Weighted clusters for the spin-1/2 Heisenberg model on the breathing pyrochlore lattice, J = (1, −0.6)

Spins 1/2 sit on the infinite breathing pyrochlore lattice. Its 3D cell has four sites (A1 to A4), and A2(0,0,1) is A2 shifted by (0,0,1) cells. Each cell's twelve bonds form two symmetry classes:
class 1, J₁ = 1: A1–A2, A1–A3, A1–A4, A2–A3, A2–A4, A3–A4 (making tetrahedra)
class 2, J₂ = −0.6: A1–A2(0,0,1), A1–A3(0,−1,0), A1–A4(−1,0,0), A2–A3(0,−1,−1), A2–A4(−1,0,−1), A3–A4(−1,1,0) (making tetrahedra)
H = Σ J Sᵢ·Sⱼ counts each bond once, with ħ = 1. Bound the ground-state energy per site, e.

Bounds are rounded outwards (lower ones down, upper ones up). Unless stated otherwise, gaps and percentages come from the printed numbers.

Let c₁, c₂ be the means of ⟨S·S⟩ over each class. Then e = 1.5 c₁ − 0.9 c₂. Adding angular momenta shows −c₂ ≥ −1/4 on a bond and 3c₁ ≥ −3/4 on a triangle (A1, A2, A4). Multiplying by 0.9 and 0.5 and summing gives e ≥ −0.6000.

Any state bounds e from above. These repeat a unit along the given cell vectors, perhaps with commuting or disjoint gates on top, so that interval arithmetic can evaluate them on the infinite lattice.
optimized unit | repeated by | e ≤
eight unentangled spins | (1,0,0) (1,−1,1) (0,1,1) | −0.35 + 10⁻⁶
eight spins with 24 commuting gates exp(−iθSᶻSᶻ), one a bond, in local axes | (1,0,0) (1,−1,1) (0,1,1) | −0.4322
one 16-site cluster | (1,1,1) (1,0,2) (1,−1,−1) | −0.4423
one 16-site cluster joined by three 4-site gates | (1,1,1) (1,0,2) (1,−1,−1) | −0.4423

For Anderson's cluster bound, spread one cell's total couplings, 6 for c₁ and −3.6 for c₂, over the matching terms in a cluster, to make an operator W. Averaged over its symmetry copies, ⟨W⟩ = 4e in the ground state, so e ≥ λ/4 for its lowest eigenvalue λ. The weights can be tuned, and other terms added with weights that cancel over equivalent places, since neither changes that average. These are six of 46 clusters tried with tuned weights, each the best trade-off of bound and simplicity in its size range, except III, picked as a weaker contrast:
I, A1 with four of its six neighbours: A1, A2, A3, A4, A2(0,0,1)
II, A1 with its six neighbours and one further site: A1, A2, A3, A4, A2(0,0,1), A3(0,−1,0), A4(−1,0,0), A1(0,0,−1)
III, a class-1 bond with four of its eight neighbours and two further sites: A1, A2, A3, A4, A1(0,0,−1), A2(0,0,1), A3(1,−1,0), A4(−1,1,0)
IV, a class-1 triangle with eight of its ten neighbours: A1, A2, A4, A3, A3(0,−1,−1), A1(0,0,−1), A4(−1,0,−1), A3(0,−1,0), A3(1,−1,0), A1(1,0,0), A4(−1,0,0)
V, A1 with three of its six neighbours and nine further sites: A1, A2, A3, A4, A1(1,0,0), A1(0,1,0), A1(0,0,−1), A2(1,0,1), A2(0,1,1), A3(1,−1,0), A3(0,−1,−1), A4(−1,1,0), A4(−1,0,−1)
VI, a class-1 tetrahedron with its twelve neighbours: A1, A2, A3, A4, A1(1,0,0), A1(0,1,0), A1(0,0,−1), A2(0,0,1), A3(0,−1,0), A4(−1,0,0), A2(1,0,1), A2(0,1,1), A3(1,−1,0), A3(0,−1,−1), A4(−1,1,0), A4(−1,0,−1)

The table has certified lower bounds on e, with the number of free weights in brackets. The gap is from a row's best bound to the best trial state's energy, relative to that energy's magnitude, 0.4423.
cluster | sites | bonds by class | equal weights | tuned weights | added pair terms | added four-site terms | gap | seconds
I | 5 | 6+1 | −0.5489 | −0.5346 (3) | none free | −0.5346 (4) | 21% | <0.1
II | 8 | 6+7 | −0.5402 | −0.5012 (7) | −0.4998 (12) | −0.4932 (57) | 12% | 0.3
III | 8 | 6+4 | −0.5230 | −0.5230 (1) | none free | −0.5230 (2) | 18% | 0.3
IV | 11 | 6+12 | −0.5251 | −0.4912 (9) | −0.4889 (23) | not run | 11% | 0.7
V | 13 | 6+18 | −0.5282 | −0.4839 (4) | −0.4834 (9) | −0.4831 (144) | 9.2% | 46
VI | 16 | 6+24 | −0.5265 | −0.4831 (1) | none free | not run | 9.2% | 15
On V, tuned weights close 52% of the gap from −0.5282, added pair terms 0.58% and added four-site terms 0.35%.

Number the sites of V from 1 to 13. Each row's terms share its weight evenly.
for | terms | equal weight | mean in a ground state of that W | tuned weight
c₁ | 1–2, 1–3, 1–4 | 3 | −0.241 | 2.432
c₁ | 2–3, 2–4, 3–4 | 3 | −0.221 | 3.568
c₂ | 2–7, 3–6, 4–5 | −0.6 | 0.153 | −1.546
c₂ | 2–11, 2–13, 3–9, 3–12, 4–8, 4–10 | −1.2 | 0.153 | −3.093
c₂ | 5–8, 5–10, 6–9, 6–12, 7–11, 7–13 | −1.2 | 0.250 | 0.693
c₂ | 8–10, 9–12, 11–13 | −0.6 | 0.250 | 0.346
Equal weights let c₂ be 0.153 on 2–11 but 0.250 on the equivalent 8–10. Tuning gives these two terms the weights −0.52 and 0.12, and both means become 0.197 in a mixture of the tuned W's lowest states. For total Sᶻ = 1/2, 3/2, 5/2, 7/2, 9/2, W's lowest levels are −1.9353, −1.9352, −1.8964, −1.8006, −1.6361, and no other sector goes below the least of them. With these rounded weights, interval Cholesky factorization proves W ≥ −1.9354, so e ≥ −0.4839.

That optimum still tells apart operators that the lattice makes equivalent. Added terms equalize the sets (a) and (b) in turn, each the best of up to four tried, using three of the five further free weights.
set | added terms | mean just before its turn | weight
(a) | S·S on 1–8, 1–9, 1–10, 1–11, 1–12, 1–13 | −0.079 | 0.276
(a) | S·S on 2–5, 2–6, 3–5, 3–7, 4–6, 4–7 | −0.084 | −0.13
(a) | S·S on 2–10, 2–12, 3–8, 3–13, 4–9, 4–11 | −0.084 | −0.146
(b) | S·S on 1–5, 1–6, 1–7 | −0.075 | 0.146
(b) | S·S on 2–8, 2–9, 3–10, 3–11, 4–12, 4–13 | −0.085 | −0.146
The six earlier weights are now 2.662, 3.338, −1.536, −3.098, 0.689, 0.345. With this rounding, W ≥ −1.9336, so e ≥ −0.4834, a gain of 0.0005. With unrounded weights, the two steps bring 50% and 50% of the gain.

The best lower bound is the table's entry for V with added four-site terms, whose certificate isn't printed. So −0.4831 ≤ e ≤ −0.4423, which is 0.0923 to 0.1331 below the unentangled state's −0.35. Diagonalizing 20 sites with periods (1,0,2) (1,−1,−1) (0,2,1) gives an uncertified −0.4565.
uncertified mean | optimum of cluster V | best trial state | difference × coefficient in e
c₁ | −0.2042 | −0.1856 | 0.0279
c₂ | 0.1964 | 0.1822 | 0.0128
The last column adds up to 0.0407, which differs from cluster V's gap of 0.0408 owing to rounding.

Retuning cluster V, without added terms, at other values of J₂ gives these bounds, beside its uncertified means:
J₂ | e ≥ | c₁ | c₂
−1.2 | −0.6804 | −0.18 | 0.23
−1 | −0.6118 | −0.18 | 0.23
−0.8 | −0.5458 | −0.19 | 0.21
−0.4 | −0.4294 | −0.22 | 0.16
−0.2 | −0.3896 | −0.24 | 0.10
0.2 | −0.3873 | −0.24 | −0.08
Used as a trial state at another J₂, the original ground state has energy e + (1.5 c₂)(J₂ + 0.6), which can't be below that row's bound. Since e ≤ −0.4423, J₂ = −0.2 gives c₂ ≥ (−0.3896 + 0.4423)/0.6 ≥ 0.087.